Three charges: a lower bound from the local energy, built term by term

Particles 1 and 2 move with masses 1 and 4 and charges −1 and −1, around a fixed particle 3 of charge 2. The distances of 1 and 2 from 3 are a and b, and from each other u. Throughout, ∇² stands for Σ∇ᵢ²/mᵢ and ∇f·∇g for Σ∇ᵢf·∇ᵢg/mᵢ, summed over the moving particles. E is the ground-state energy. In units with ħ = 1, in which the Coulomb energy of unit charges at unit distance is 1,
  H = −∇²/2 + V, with V = −2/a − 2/b + 1/u.
A large variational calculation gives E ≈ −8.53547 (computed), and the continuum starts at −8. The task is to prove a lower bound without a basis set.

The configurations are |a − b| ≤ u ≤ a + b. The cosines of the triangle's angles at 1, 2 and 3 are c₁ = (a² + u² − b²)/(2au), c₂ = (b² + u² − a²)/(2bu) and c = (a² + b² − u²)/(2ab). The lowest state is unique and has no nodes, so it is a function of a, b and u. With Δ = ∇²,
  |∇a|² = 1, |∇b|² = 1/4, |∇u|² = 5/4, ∇a·∇b = 0, ∇a·∇u = c₁, ∇b·∇u = c₂/4, Δa = 2/a, Δb = 1/(2b), Δu = 5/(2u).

The local energy of φ = exp(−S) is
  W = Hφ/φ = V + ΔS/2 − |∇S|²/2.
For any state ψ of this form, integration by parts gives ⟨ψ|H − W|ψ⟩ = ∫|∇ψ − ψ∇φ/φ|²/2 ≥ 0, so E ≥ inf W (Barta's inequality). Here S must be finite inside the region. It may have cusps, but no kink across a surface, which would add a delta function to W. W is concave in the coefficients of S, so optimizing them is a convex problem with one constraint for each configuration, and only a few constraints are active. Adding a multiple of f to S changes W at the rate Δf/2 − ∇S·∇f. It can raise the best bound by at most its coefficient times the sum of these rates, weighted by the active constraints' Lagrange multipliers. Limits are for ε → 0⁺. Where W diverges, the constraint is that its leading coefficient is not negative, and the rates are those of that coefficient. The rates use the printed coefficients. Multipliers and optimized values are only computed. The multipliers add up to 1, apart from those where W diverges, and negligible ones are left out. “Proved” means that W ≥ the bound, with its denominators cleared, was verified rigorously for all configurations by Bernstein subdivision. Proved bounds are rounded down, and the gaps and their percentages come from the bounds and E as printed.

Start with S = αa + βb + γu, for which
  W = (α − 2)/a + (β − 8)/(4b) + (5γ + 4)/(4u) − α²/2 − β²/8 − 5γ²/8 − αγc₁ − βγc₂/4.
With γ = 0, β = 8 and α = 2, E ≥ −10 is proved, which leaves a gap of 1.5 to the computed E.
At the optimum, the active constraints are:
  (1) a = 0.5, b = 1/ε + 0.5, u = 1/ε (particle 2 far away, in line on the same side of 3): W → −α²/2 + αγ − β²/8 − βγ/4 − 5γ²/8 + 2α − 4, multiplier 1
  (2) a = 0.5 + ε, b = ε, u = 0.5 (particle 2 at 3, in line on the same side of 3): εW → β/4 − 2, multiplier 8
Constraint (1) lies on a = ℓ, b = 1/ε + ℓ, u = 1/ε for some ℓ, where
  W → (α − 2)/ℓ − (α − γ)²/2 − (β + γ)²/8.

Each new term comes from a scan of simple ones, with constants sized from the variational wave function. Every candidate in turn is added, with all the coefficients roughly optimized, and one is picked by how much of the gap it closes, with a penalty for a long Δf. The other candidates shown are sampled afterwards, favouring those that gain, but leaving out any that beat it or nearly tie. Pairs of the candidates shown are tried too, though some may be skipped. A pair is kept only if it looks clearly better than those tried that include the term picked and have no tiny coefficient. The search also tries dropping a term that it added earlier, or changing any constant in it. These tries are reported only when they are adopted.

Round 1. About 190 candidates are tried for a term δf, including these:
  f = (a − b)/(5 + u), Δf = 2/(a(5 + u)) − 1/(2b(5 + u)) − 5(a − b)/(2u(5 + u)²) + (c₂ − 4c₁)/(2(5 + u)²) + 5(a − b)/(2(5 + u)³).
  f = ab/(a + b), Δf = a/(2b(a + b)) + 2b/(a(a + b)) − a/(a + b)² − 4b/(a + b)² + 5ab/(2(a + b)³).
  f = a²/(3 + a + b + u), Δf = 6/(3 + a + b + u) − a²/(2b(3 + a + b + u)²) − 5a²/(2u(3 + a + b + u)²) − 2a(3 + 2c₁)/(3 + a + b + u)² + a²(5 + 4c₁ + c₂)/(3 + a + b + u)³.
  f = b²/(a + u), Δf = 3/(2(a + u)) − 2b²/(a(a + u)²) − 5b²/(2u(a + u)²) − bc₂/(a + u)² + b²(9 + 8c₁)/(2(a + u)³).
  f = (a − b)/(2 + u), Δf = 2/(a(2 + u)) − 1/(2b(2 + u)) − 5(a − b)/(2u(2 + u)²) + (c₂ − 4c₁)/(2(2 + u)²) + 5(a − b)/(2(2 + u)³).
With all the coefficients optimized again:
  f | rates at (1), (2) | weighted sum | best δ | bound
  (a − b)/(5 + u) | 0, −0.045 | −0.36 | no gain (meaning under about 1% of what is left to gain)
  ab/(a + b) | 0, 0.25 | 2 | 0.63 | −9.22
  a²/(3 + a + b + u) | 0, −0.0039 | −0.031 | no gain
  b²/(a + u) | −4, 0 | −4 | −0.31 | −9.64
  (a − b)/(2 + u) | 0, −0.1 | −0.8 | no gain
Keep ab/(a + b), so that S = αa + βb + γu + δab/(a + b).
With δ = 0.6, γ = 0, β = 7.4 and α = 1.57, E ≥ −9.24 is proved, which leaves a gap of 0.70.
At the optimum, the active constraints are:
  (1) a = 1/ε² + 1/ε, b = 1/ε, u = 1/ε² (both far away, in line on the same side of 3): W → −α²/2 − αγ − β²/8 + βγ/4 − βδ/4 − 5γ²/8 + γδ/4 − δ²/8, multiplier 0.68
  (2) a = 1/ε², b = 1/ε, u = 1/ε² + 1/ε (both far away, in line on opposite sides of 3): W → −α²/2 − αγ − β²/8 − βγ/4 − βδ/4 − 5γ²/8 − γδ/4 − δ²/8, multiplier 0.32
  (3) a = 1/ε + ε, b = ε, u = 1/ε (particle 2 at 3, particle 1 far away, in line on the same side of 3): εW → β/4 + δ/4 − 2, multiplier 6.8
  (4) a = 0.78ε, b = ε, u = 1.78ε (both at 3, in line on opposite sides of 3): the coefficient of 1/ε in W, multiplier 1.2

Round 2. About 180 candidates are tried for a term ηf, including these:
  f = ln(0.05 + a + b − u), Δf = 2/(a(0.05 + a + b − u)) + 1/(2b(0.05 + a + b − u)) − 5/(2u(0.05 + a + b − u)) − (5 − 4c₁ − c₂)/(2(0.05 + a + b − u)²).
  f = b/(1 + a + u), Δf = 1/(2b(1 + a + u)) − 2b/(a(1 + a + u)²) − 5b/(2u(1 + a + u)²) − c₂/(2(1 + a + u)²) + b(9 + 8c₁)/(2(1 + a + u)³).
  f = b/(3 + a + u), Δf = 1/(2b(3 + a + u)) − 2b/(a(3 + a + u)²) − 5b/(2u(3 + a + u)²) − c₂/(2(3 + a + u)²) + b(9 + 8c₁)/(2(3 + a + u)³).
  f = ln(2 + a² + b² + u²), Δf = (30 + 8a² + 17b² + 5u²)/(2 + a² + b² + u²)².
  f = 1/(2 + a + b), Δf = −2/(a(2 + a + b)²) − 1/(2b(2 + a + b)²) + 5/(2(2 + a + b)³).
  f = ln(1 + a), Δf = 2/(a(1 + a)) − 1/(1 + a)².
  f = (a − b)²/(5 + a + b)², Δf = 4(a − b)/(a(5 + a + b)²) − (a − b)/(b(5 + a + b)²) + 5/(2(5 + a + b)²) − 4(a − b)²/(a(5 + a + b)³) − (a − b)²/(b(5 + a + b)³) − 6(a − b)/(5 + a + b)³ + 15(a − b)²/(2(5 + a + b)⁴).
With all the coefficients optimized again:
  f | rates at (1), (2), (3), (4) | weighted sum | best η | bound
  ln(0.05 + a + b − u) | 0, 0, 5, 17 | 54 | 0.019 | −9.08
  b/(1 + a + u) | 0, 0, 0, 0.25 | 0.3 | 0.33 | −9.15
  b/(3 + a + u) | 0, 0, 0, 0.083 | 0.10 | 1.2 | −9.12
  ln(2 + a² + b² + u²) | 0, 0, 0, 0 | 0 | no gain
  1/(2 + a + b) | 0, 0, 0, −0.38 | −0.46 | −1.5 | −8.86
  ln(1 + a) | 0, 0, 0, 1.3 | 1.6 | 0.36 | −8.89
  (a − b)²/(5 + a + b)² | 0, 0, 0, 0 | 0 | no gain
Keep 1/(2 + a + b), so that S = αa + βb + γu + δab/(a + b) + η/(2 + a + b).
With η = −1.5, δ = 0.8, γ = −0.03, β = 7.2 and α = 1.27, E ≥ −8.88 is proved, which leaves a gap of 0.34.
At the optimum, the active constraints are:
  (1) a = 2.328, b = 0.108, u = 2.22 (in line on the same side of 3): multiplier 0.55
  (2) a = 0.74, b = 0.13, u = 0.87 (in line on opposite sides of 3): multiplier 0.27
  (3) a = 0.224, b = 0.24, u = 0.464 (in line on opposite sides of 3): multiplier 0.18

Round 3. About 180 candidates are tried for a term ζf, including these:
  f = (a − b)²/(0.5 + u), Δf = 4(a − b)/(a(0.5 + u)) − (a − b)/(b(0.5 + u)) + 5/(2(0.5 + u)) − 5(a − b)²/(2u(0.5 + u)²) + (a − b)(c₂ − 4c₁)/(0.5 + u)² + 5(a − b)²/(2(0.5 + u)³).
  f = (a − b)/(0.5 + u), Δf = 2/(a(0.5 + u)) − 1/(2b(0.5 + u)) − 5(a − b)/(2u(0.5 + u)²) + (c₂ − 4c₁)/(2(0.5 + u)²) + 5(a − b)/(2(0.5 + u)³).
  f = (a − b)/(2 + a + b), Δf = −(2a − 8b + 3a² − 12b² + a³ − 4b³)/(ab(2 + a + b)³).
  f = (a − b)/(0.5 + a + b), Δf = −(a − 4b + 6a² − 24b² + 8a³ − 32b³)/(ab(1 + 2a + 2b)³).
With all the coefficients optimized again:
  f | rates at (1), (2), (3) | weighted sum | best ζ | bound
  (a − b)²/(0.5 + u) | −2.8, 0.97, 1.2 | −1.1 | −0.23 | −8.72
  (a − b)/(0.5 + u) | −0.85, 0.52, 2.9 | 0.19 | 0.065 | −8.86
  (a − b)/(2 + a + b) | −0.21, −0.058, 1.4 | 0.12 | 0.19 | −8.85
  (a − b)/(0.5 + a + b) | −0.23, −0.076, 3.0 | 0.39 | 0.076 | −8.84
Keep (a − b)²/(0.5 + u), so that S = αa + βb + γu + δab/(a + b) + η/(2 + a + b) + ζ(a − b)²/(0.5 + u).
With ζ = −0.23, η = −1.8, δ = 0.14, γ = −0.16, β = 7.43 and α = 1.41, E ≥ −8.726 is proved, which leaves a gap of 0.19.
At the optimum, the active constraints are:
  (1) a = 1.01, b = 0.114, u = 0.992 (78° apart as seen from 3): multiplier 0.9
  (2) a = 1/ε², b = 1/ε, u = 1/ε² + 1/ε (both far away, in line on opposite sides of 3): multiplier 0.06
  (3) a = 0.18, b = 0.4, u = 0.58 (in line on opposite sides of 3): multiplier 0.04
  (4) a = ε², b = ε + ε², u = ε (both at 3, in line on the same side of 3): ε²W → α + δ − η/4 − 2, multiplier 0.11

Round 4. About 180 candidates are tried for a term κf, including these:
  f = (u − a)³/(0.2 + b)², Δf = −6(u − a)²/(a(0.2 + b)²) + 15(u − a)²/(2u(0.2 + b)²) + 3(9 − 8c₁)(u − a)/(2(0.2 + b)²) − (u − a)³/(b(0.2 + b)³) − 3c₂(u − a)²/(0.2 + b)³ + 3(u − a)³/(2(0.2 + b)⁴).
  f = 1/(3 + a + u), Δf = −2/(a(3 + a + u)²) − 5/(2u(3 + a + u)²) + (9 + 8c₁)/(2(3 + a + u)³).
  f = u²/(2 + a + b)², Δf = 15/(2(2 + a + b)²) − 4u²/(a(2 + a + b)³) − u²/(b(2 + a + b)³) − 2u(4c₁ + c₂)/(2 + a + b)³ + 15u²/(2(2 + a + b)⁴).
  f = 1/(0.5 + a + b), Δf = −2/(a(0.5 + a + b)²) − 1/(2b(0.5 + a + b)²) + 5/(2(0.5 + a + b)³).
  f = (b − u)²/(0.5 + b + u), Δf = (b − u)/(b(0.5 + b + u)) − 5(b − u)/(u(0.5 + b + u)) + (3 − c₂)/(0.5 + b + u) − (b − u)²/(2b(0.5 + b + u)²) − 5(b − u)²/(2u(0.5 + b + u)²) + 4(b − u)/(0.5 + b + u)² + (3 + c₂)(b − u)²/(0.5 + b + u)³.
  f = b²/(a + u).
  f = ln(3 + b² + u²), Δf = (27 + a² + 7b² + 3u²)/(3 + b² + u²)².
With all the coefficients optimized again:
  f | rates at (1), (2), (3), (4) | weighted sum | best κ | bound
  (u − a)³/(0.2 + b)² | −0.14, −2.0, −6.2, 0 | −0.49 | −0.023 | −8.716
  1/(3 + a + u) | 0.034, 0, −0.094, −0.11 | 0.015 | 0.77 | −8.716
  u²/(2 + a + b)² | 0.095, 0, −0.30, 0 | 0.074 | 0.55 | −8.697
  1/(0.5 + a + b) | 0.32, 0, −1.3, −4 | −0.20 | −0.018 | −8.722
  (b − u)²/(0.5 + b + u) | 0.49, 3.0, 0.53, 0 | 0.64 | 0.047 | −8.696
  b²/(a + u) | 0.155, 0, −0.458, −1 | 0.011 | no gain
  ln(3 + b² + u²) | 0.36, 0, −0.41, 0 | 0.31 | 0.29 | −8.671
Keep ln(3 + b² + u²), so that S = αa + βb + γu + δab/(a + b) + η/(2 + a + b) + ζ(a − b)²/(0.5 + u) + κ ln(3 + b² + u²).
With κ = 0.3, ζ = −0.25, η = −2, δ = 0.14, γ = −0.33, β = 7.39 and α = 1.37, E ≥ −8.676 is proved, which leaves a gap of 0.14.
At the optimum, the active constraints are:
  (1) a = 1.408, b = 0.142, u = 1.454 (106° apart as seen from 3): multiplier 0.71
  (2) a = 0.667, b = 0.088, u = 0.579 (in line on the same side of 3): multiplier 0.26
  (3) a = 0.19, b = 0.53, u = 0.72 (in line on opposite sides of 3): multiplier 0.03
  (4) a = ε², b = ε + ε², u = ε (both at 3, in line on the same side of 3): ε²W → α + δ − η/4 − 2, multiplier 0.11

Round 5. About 180 candidates are tried for a term νf, including these:
  f = ln(2 + (b − u)²), Δf = (b − u)/(b(2 + (b − u)²)) − 5(b − u)/(u(2 + (b − u)²)) + (3 − c₂)/(2 + (b − u)²) + 2(b − u)²(c₂ − 3)/(2 + (b − u)²)².
  f = ab/(a + b + u), Δf = a/(2b(a + b + u)) + 2b/(a(a + b + u)) − a(2 + c₂)/(2(a + b + u)²) − 5ab/(2u(a + b + u)²) − 2b(2 + c₁)/(a + b + u)² + ab(5 + 4c₁ + c₂)/(a + b + u)³.
  f = ln(5 + a), Δf = 2/(a(5 + a)) − 1/(5 + a)².
  f = u²/(1 + a + b + u), Δf = 15/(2(1 + a + b + u)) − 2u²/(a(1 + a + b + u)²) − u²/(2b(1 + a + b + u)²) − u(15 + 8c₁ + 2c₂)/(2(1 + a + b + u)²) + u²(5 + 4c₁ + c₂)/(1 + a + b + u)³.
  f = bu/(a + b + u), Δf = −(a⁴ − 7a²b² + 2a²bu − 3a²u² − 10ab³ − 2au³ − 4b⁴ + 8b³u + 4b²u²)/(4abu(a + b + u)²).
  f = ln(2 + a² + b² + u²).
  f = ln(5 + a² + b² + u²), Δf = (75 + 8a² + 17b² + 5u²)/(5 + a² + b² + u²)².
With all the coefficients optimized again:
  f | rates at (1), (2), (3), (4) | weighted sum | best ν | bound
  ln(2 + (b − u)²) | −0.52, 1.7, 0.40, 0 | 0.085 | 0.073 | −8.668
  ab/(a + b + u) | −0.14, 0.28, 0.73, 0.5 | 0.050 | 0.64 | −8.644
  ln(5 + a) | −0.081, 0.035, 0.68, 0.2 | −0.0060 | −1.4 | −8.668
  u²/(1 + a + b + u) | −0.468, 1.45, −1.00, 0 | 0.015 | no gain
  bu/(a + b + u) | −0.15, 0.22, −1.4, −0.25 | −0.12 | −0.22 | −8.648
  ln(2 + a² + b² + u²) | −0.75, 1.9, −0.36, 0 | −0.049 | −0.058 | −8.669
  ln(5 + a² + b² + u²) | −0.401, 1.03, −0.0981, 0 | −0.020 | −0.35 | −8.667
Keep ab/(a + b + u), so that S = αa + βb + γu + δab/(a + b) + η/(2 + a + b) + ζ(a − b)²/(0.5 + u) + κ ln(3 + b² + u²) + νab/(a + b + u).
With ν = 0.65, κ = 0.3, ζ = −0.22, η = −1.7, δ = −0.07, γ = −0.313, β = 7.33 and α = 1.33, E ≥ −8.649 is proved, which leaves a gap of 0.11.
At the optimum, the active constraints are:
  (1) a = 1.578, b = 0.107, u = 1.649 (130° apart as seen from 3): multiplier 0.52
  (2) a = 0.822, b = 0.132, u = 0.722 (38° apart as seen from 3): multiplier 0.4
  (3) a = 1/ε² + 1/ε, b = 1/ε², u = 1/ε (both far away, in line on the same side of 3): multiplier 0.04
  (4) a = 0.13, b = 0.23, u = 0.36 (in line on opposite sides of 3): multiplier 0.04
  (5) a = ε + ε², b = ε², u = ε (both at 3, in line on the same side of 3): ε²W → β/4 + δ/4 − η/16 + ν/8 − 2, multiplier 0.023
  (6) a = 0.02ε, b = ε, u = 1.02ε (both at 3, in line on opposite sides of 3): the coefficient of 1/ε in W, multiplier 0.00067

Round 6. About 180 candidates are tried for a term τf, including these:
  f = b²/(0.5 + b), Δf = (3 + 6b + 4b²)/(1 + 2b)³.
  f = (u − a)³/(0.5 + b)², Δf = −6(u − a)²/(a(0.5 + b)²) + 15(u − a)²/(2u(0.5 + b)²) + 3(9 − 8c₁)(u − a)/(2(0.5 + b)²) − (u − a)³/(b(0.5 + b)³) − 3c₂(u − a)²/(0.5 + b)³ + 3(u − a)³/(2(0.5 + b)⁴).
  f = au/(a + b + u), Δf = (a⁴ + 10a³b − 2a³u + 13a²b² − a²u² − 8ab²u − 4b⁴ + 12b²u² + 8bu³)/(4abu(a + b + u)²).
  f = u²/(5 + a + b)², Δf = 15/(2(5 + a + b)²) − 4u²/(a(5 + a + b)³) − u²/(b(5 + a + b)³) − 2u(4c₁ + c₂)/(5 + a + b)³ + 15u²/(2(5 + a + b)⁴).
  f = au/(10 + a + b + u), Δf = 5a/(2u(10 + a + b + u)) + 2u/(a(10 + a + b + u)) + 2c₁/(10 + a + b + u) − a(10 + 4c₁ + c₂)/(2(10 + a + b + u)²) − au/(2b(10 + a + b + u)²) − 2u(2 + c₁)/(10 + a + b + u)² + au(5 + 4c₁ + c₂)/(10 + a + b + u)³.
  f = ln(1 + a + u), Δf = 2/(a(1 + a + u)) + 5/(2u(1 + a + u)) − (9 + 8c₁)/(4(1 + a + u)²).
With all the coefficients optimized again:
  f | rates at (1), (2), (3), (4), (5), (6) | weighted sum | best τ | bound
  b²/(0.5 + b) | 0.39, 0.19, −2.0, −0.25, 0, 0 | 0.19 | 0.074 | −8.635
  (u − a)³/(0.5 + b)² | 0.073, −0.0098, 2.0, −1.6, 0, 0 | 0.050 | no gain
  au/(a + b + u) | −0.62, 0.62, 0.63, 2.6, −0.063, 25 | 0.070 | 0.42 | −8.624
  u²/(5 + a + b)² | −0.116, 0.110, 0, 0.0251, 0, 0 | −0.015 | −0.54 | −8.638
  au/(10 + a + b + u) | −0.19, 0.20, 0.63, 0.29, 0, 0 | 0.018 | no gain
  ln(1 + a + u) | −0.64, 0.51, 0, 3.2, 0, 51 | 0.033 | no gain
Keep au/(a + b + u), so that S = αa + βb + γu + δab/(a + b) + η/(2 + a + b) + ζ(a − b)²/(0.5 + u) + κ ln(3 + b² + u²) + νab/(a + b + u) + τau/(a + b + u).
With τ = 0.4, ν = 0.6, κ = 0.35, ζ = −0.22, η = −1.7, δ = −0.06, γ = −0.438, β = 7.435 and α = 1.192, E ≥ −8.627 is proved, which leaves a gap of 0.092.

In all, S = 1.192a + 7.435b − 0.438u − 0.06ab/(a + b) − 1.7/(2 + a + b) − 0.22(a − b)²/(0.5 + u) + 0.35 ln(3 + b² + u²) + 0.6ab/(a + b + u) + 0.4au/(a + b + u)
gives E ≥ −8.627. The gap is 6.2% of the first one, and 17% of the binding energy. Optimized, all the terms give −8.624, and leaving out one that was added earlier would give:
  without ab/(a + b): −8.630
  without 1/(2 + a + b): −9.13
  without (a − b)²/(0.5 + u): −8.733
  without ln(3 + b² + u²): −8.663
  without ab/(a + b + u): −8.654